Ising model on the breathing pyrochlore lattice, with J₁, J₂, J₃, W₁, W₂ and h

The infinite breathing pyrochlore lattice has sites (0,0,0), (2,2,0), (2,0,2), (0,2,2), repeated with periods (5,5,0), (5,0,5) and (0,5,5), with metric R² = x² + y² + z². Each site has a spin σ = ±1, and H = Σ J σᵢσⱼ + Σ W σᵢσⱼσₖ − Σ h σᵢ, counting each pair once, with couplings labelled by symmetry class. W₁ acts on every image of the equilateral triangle (0,0,0), (2,2,0), (2,0,2) (1 per site). W₂ acts on every image of the equilateral triangle (−3,0,−3), (−3,−3,0), (0,0,0) (1 per site).

class | R² | example | pairs per site
1 | 8 | (0,0,0) to (2,2,0) | 3/2
2 | 18 | (−3,−3,0) to (0,0,0) | 3/2
3 | 38 | (0,0,0) to (5,−3,2) | 6

Bound the ground-state energy per site, E₀, for (J₁, J₂, J₃, W₁, W₂, h) = (−6, 1, 1, 2, 1, 9), (3, −1, 1, 1, −1, 7) and (8, 1, 2, 2, −2, 4).

With spatial averages M = ⟨σ⟩, C = ⟨σᵢσⱼ⟩ and T = ⟨σᵢσⱼσₖ⟩, the energy per site is E = (3/2)J₁C₁ + (3/2)J₂C₂ + 6J₃C₃ + W₁T₁ + W₂T₂ − hM. An inequality that holds in every state of a small cluster can be averaged over all the cluster's symmetry images. That makes it a linear constraint on these moments in any configuration, periodic or not. Below, a, b, c, … are the values on a cluster's sites, in order, and brackets give the classes of their pairs. Each step adds a constraint that the last optimum violates, and minimizes E again. The steps were picked from a wider search, with the final certificate known.

For (−6, 1, 1, 2, 1, 9), E = −9M − 9C₁ + (3/2)C₂ + 6C₃ + 2T₁ + T₂. Term by term, E ≥ −57/2 at the moments (M, C₁, C₂, C₃, T₁, T₂) = (1, 1, −1, −1, −1, −1).
On the pair a (0,0,0), b (5,−3,2) [in class 3], L₁ = ⟨(1−a)(1−b)⟩ = 1 − 2M + C₃ ≥ 0. It was −2 at the last optimum; now linear programming gives E ≥ −39/2 at (0, 1, −1, −1, −1, −1).
On the equilateral triangle a (−5,2,−3), b (0,0,0), c (−3,5,2) [all pairs in class 3], ⟨(a+b+c)²⟩ = 3 + 6C₃ ≥ 1, as the sum is odd, so L₂ = 1 + 3C₃ ≥ 0. It was −2; now E ≥ −37/2 at (1/3, 1, −1, −1/3, −1, −1).
On (−3,−3,0), (0,0,0) [in class 2], L₃ = ⟨(1−a)(1−b)⟩ = 1 − 2M + C₂ ≥ 0. It was −2/3; now E ≥ −35/2 at (1/3, 1, −1/3, −1/3, −1, −1).
On (0,0,0), (2,2,0), (2,0,2), add these lines, whose means follow the arrows:
  −(a + b + c) → −3M
  −(ab + ac + bc) → −3C₁
  3abc → 3T₁
Over 2³ states the least sum is −3, so L₄ = 1 − M − C₁ + T₁ ≥ 0. It was −4/3; now E ≥ −89/6 at (1/3, 1, −1/3, −1/3, 1/3, −1).
On the regular tetrahedron a (0,−3,−3), b (−3,0,−3), c (−3,−3,0), d (0,0,0) [all pairs in class 2], ⟨(a+b+c+d−1)²⟩ = 5 − 8M + 12C₂ ≥ 1, so L₅ = 1 − 2M + 3C₂ ≥ 0. It was −2/3; now E ≥ −29/2 at (1/3, 1, −1/9, −1/3, 1/3, −1).
On (−3,−3,0), (0,0,0), (2,0,2) [bc in class 1; ab in 2; ac in 3], (a−b+c)² ≥ 1 gives L₆ = 1 − C₁ − C₂ + C₃ ≥ 0. It was −2/9; now E ≥ −27/2 at (1/2, 1, 0, 0, 1/2, −1).
On (−3,0,−3), (−3,−3,0), (0,0,0), add:
  −(a + b + c) → −3M
  −(ab + ac + bc) → −3C₂
  3abc → 3T₂
Over 2³ states the least sum is −3, so L₇ = 1 − M − C₂ + T₂ ≥ 0. It was −1/2; now E ≥ −13 at (1/2, 1, 0, 0, 1/2, −1/2).
The certificate is E + 13 = (1/4)L₁ + 2L₄ + (11/4)L₅ + (23/4)L₆ + L₇ + (5/4)(1 − C₁), in which no term is negative. From above, a search of periodic cells suggests σ = −1 only at (0,0,0), (2,2,0), (2,0,2), (0,2,2), with periods (10,0,0), (0,10,0), (0,0,10) (16-site cell). Per cell 0 of 24, 12 of 24 and 48 of 96 pairs are antiparallel, which matches the optimum, so E₀ = −13.
Relative to the ordering energy (a uniformly random configuration’s energy minus this one’s), 13, the gap went 119%, 50%, 42%, 35%, 14%, 12%, 3.8%, 0, and dropping one constraint reopens it to 23% (L₄), 14% (L₅), 9.8% (L₆) or 3.8% (L₇). Dropping just L₁ costs nothing. For general couplings the multipliers are (3h − 3J₂ − 12J₃ − 3W₁ − 5W₂)/4 on L₁, W₁ on L₄, (3J₂ + 12J₃ + W₁ + 3W₂ − h)/4 on L₅, (3J₂ + 36J₃ + 3W₁ + 5W₂ − 3h)/4 on L₆, W₂ on L₇ and (3h − 6J₁ − 3J₂ − 36J₃ − 7W₁ − 5W₂)/4 on (1 − C₁). Varying h alone, the proof holds for 26/3 ≤ h ≤ 50/3.

For (3, −1, 1, 1, −1, 7), E = −7M + (9/2)C₁ − (3/2)C₂ + 6C₃ + T₁ − T₂. With L₁ to L₇, E ≥ −37/3 at (1/3, −1, 1, −1/3, −1, 1).
On (0,0,0), (2,2,0) [in class 1], L₈ = ⟨(1−a)(1−b)⟩ = 1 − 2M + C₁ ≥ 0. It was −2/3; now E ≥ −10 at (0, −1, 1, −1/3, −1, 1).
On (0,0,0), (2,2,0), (2,0,2) [all pairs in class 1], (a+b+c)² ≥ 1 gives L₉ = 1 + 3C₁ ≥ 0. It was −2; now E ≥ −28/3 at (1/3, −1/3, 1, −1/3, −1, 1).
On the sites of L₇, add:
  a + b + c → 3M
  −(ab + ac + bc) → −3C₂
  −3abc → −3T₂
Over 2³ states the least sum is −3, so L₁₀ = 1 + M − C₂ − T₂ ≥ 0. It was −2/3; now E ≥ −26/3 at (1/3, −1/3, 1, −1/3, −1, 1/3).
On the regular tetrahedron a (0,0,0), b (2,2,0), c (2,0,2), d (0,2,2), add:
  a + b + c + d → 4M
  2(ab + ac + ad + bc + bd + cd) → 12C₁
  3(abc + abd + acd + bcd) → 12T₁
Over 2⁴ states the least sum is −4, so L₁₁ = 1 + M + 3C₁ + 3T₁ ≥ 0. It was −8/3; now E ≥ −70/9 at (1/3, −1/3, 1, −1/3, −1/9, 1/3).
On (0,0,0), (2,2,0), (2,0,2) [all pairs in class 1; abc in T₁], L₁₂ = ⟨(1−a)(1−b)(1−c)⟩ = 1 − 3M + 3C₁ − T₁ ≥ 0. It was −8/9; now E ≥ −62/9 at (1/3, −1/9, 7/9, −1/3, −1/3, 5/9).
On the tetrahedron a (−3,0,−3), b (−3,−3,0), c (0,0,0), d (0,2,2), add:
  c − (a + b) − 2d → −3M
  −2cd → −2C₁
  ab − (ac + bc) → −C₂
  2(ad + bd) → 4C₃
  −abc → −T₂
Over 2⁴ states the least sum is −3, so L₁₃ = 3 − 3M − 2C₁ − C₂ + 4C₃ − T₂ ≥ 0. It was −4/9; now E ≥ −58/9 at (1/3, −1/9, 7/9, −1/3, −1/3, 1/9).
On a (0,−3,−3), b (−3,0,−3), c (−3,−3,0), d (2,2,0), e (2,0,2), f (0,2,2), add:
  −(a + b + c) − 2(d + e + f) → −9M
  2(de + df + ef) → 6C₁
  −(ab + ac + bc) → −3C₂
  2(ad + ae + bd + bf + ce + cf) → 12C₃
  2def → 2T₁
  −abc → −T₂
Over 2⁶ states the least sum is −9, so L₁₄ = 9 − 9M + 6C₁ − 3C₂ + 12C₃ + 2T₁ − T₂ ≥ 0. It was −16/9; now E ≥ −6 at (1/2, 0, 1, 0, −1/2, 1/2).
The certificate is E + 6 = (1/2)L₁₁ + L₁₂ + (3/4)L₁₃ + (1/4)L₁₄. Take σ = −1 only at (0,−3,−3), (−3,0,−3), (−3,−3,0), (0,0,0), with periods (10,0,0), (0,10,0), (0,0,10) (16-site cell). Per cell 12 of 24, 0 of 24 and 48 of 96 pairs are antiparallel, which matches the optimum, so E₀ = −6.
Relative to the ordering energy, 6, the gap went 106%, 67%, 56%, 44%, 30%, 15%, 7.4%, 0, and dropping one constraint reopens it to 5.6% (L₁₁), 5.6% (L₁₂), 2.4% (L₁₃) or 7.4% (L₁₄). For general couplings the multipliers are (3W₁ + 9W₂ + 3h − 3J₁ − 18J₂ − 24J₃)/8 on L₄, (−3J₂ − 3J₃)/2 on L₁₀, (3J₁ + 24J₂ + 12J₃ + 3W₁ − 15W₂ − h)/16 on L₁₁, (3J₁ + 12J₂ − 12J₃ − W₁ − 11W₂ + 3h)/16 on L₁₂, (9J₂ + 6J₃ − 6W₂)/4 on L₁₃ and (2W₂ − 3J₂)/4 on L₁₄. Varying J₃ alone, the proof holds for 1/2 ≤ J₃ ≤ 1.

For (8, 1, 2, 2, −2, 4), E = −4M + 12C₁ + (3/2)C₂ + 12C₃ + 2T₁ − 2T₂. With L₁ to L₁₄, E ≥ −21/2 at (0, −1/3, −1/3, −1/3, 0, 1).
On the regular tetrahedron a (0,−3,−3), b (−3,0,−3), c (−3,−3,0), d (0,0,0), add:
  −(a + b + c + d) → −4M
  2(ab + ac + ad + bc + bd + cd) → 12C₂
  −3(abc + abd + acd + bcd) → −12T₂
Over 2⁴ states the least sum is −4, so L₁₅ = 1 − M + 3C₂ − 3T₂ ≥ 0. It was −3; now E ≥ −53/6 at (0, −1/3, 1/3, −1/3, 0, 2/3).
On a (0,−3,−3), b (−3,0,−3), c (−3,−3,0), d (0,0,0), e (2,2,0), f (2,0,2), g (0,2,2), add:
  3d + 2(a + b + c) → 9M
  6(de + df + dg + ef + eg + fg) → 36C₁
  2(ad + bd + cd) + ab + ac + bc → 9C₂
  6(ae + af + be + bg + cf + cg) → 36C₃
  −6efg → −6T₁
  −5(abd + acd + bcd) → −15T₂
Over 2⁷ states the least sum is −27, so L₁₆ = 9 + 3M + 12C₁ + 3C₂ + 12C₃ − 2T₁ − 5T₂ ≥ 0. It was −4/3; now E ≥ −43/5 at (1/10, −4/15, 2/5, −1/3, −1/10, 7/10).
The certificate is E + 43/5 = (33/10)L₂ + (3/40)L₁₀ + (113/80)L₁₁ + (151/80)L₁₂ + (7/20)L₁₅ + (7/40)L₁₆. Take σ = −1 only where y ≡ 0 mod 5 (4-site cell). Per cell 4 of 6, 4 of 6 and 16 of 24 pairs are antiparallel, and the moments are (0, −1/3, −1/3, −1/3, 0, 0), so −43/5 ≤ E₀ ≤ −17/2. The gap, (3/40)·(4/3) = 1/10, comes from L₁₀ = 4/3. The search did not close it.
Relative to the ordering energy, 17/2, the gap went 24%, 3.9%, 1.2%, and dropping one constraint widens it to 35% (L₂), 1.3% (L₁₀), 31% (L₁₁), 17% (L₁₂), 12% (L₁₅) or 3.9% (L₁₆).

The searches whose results were kept took 1 s.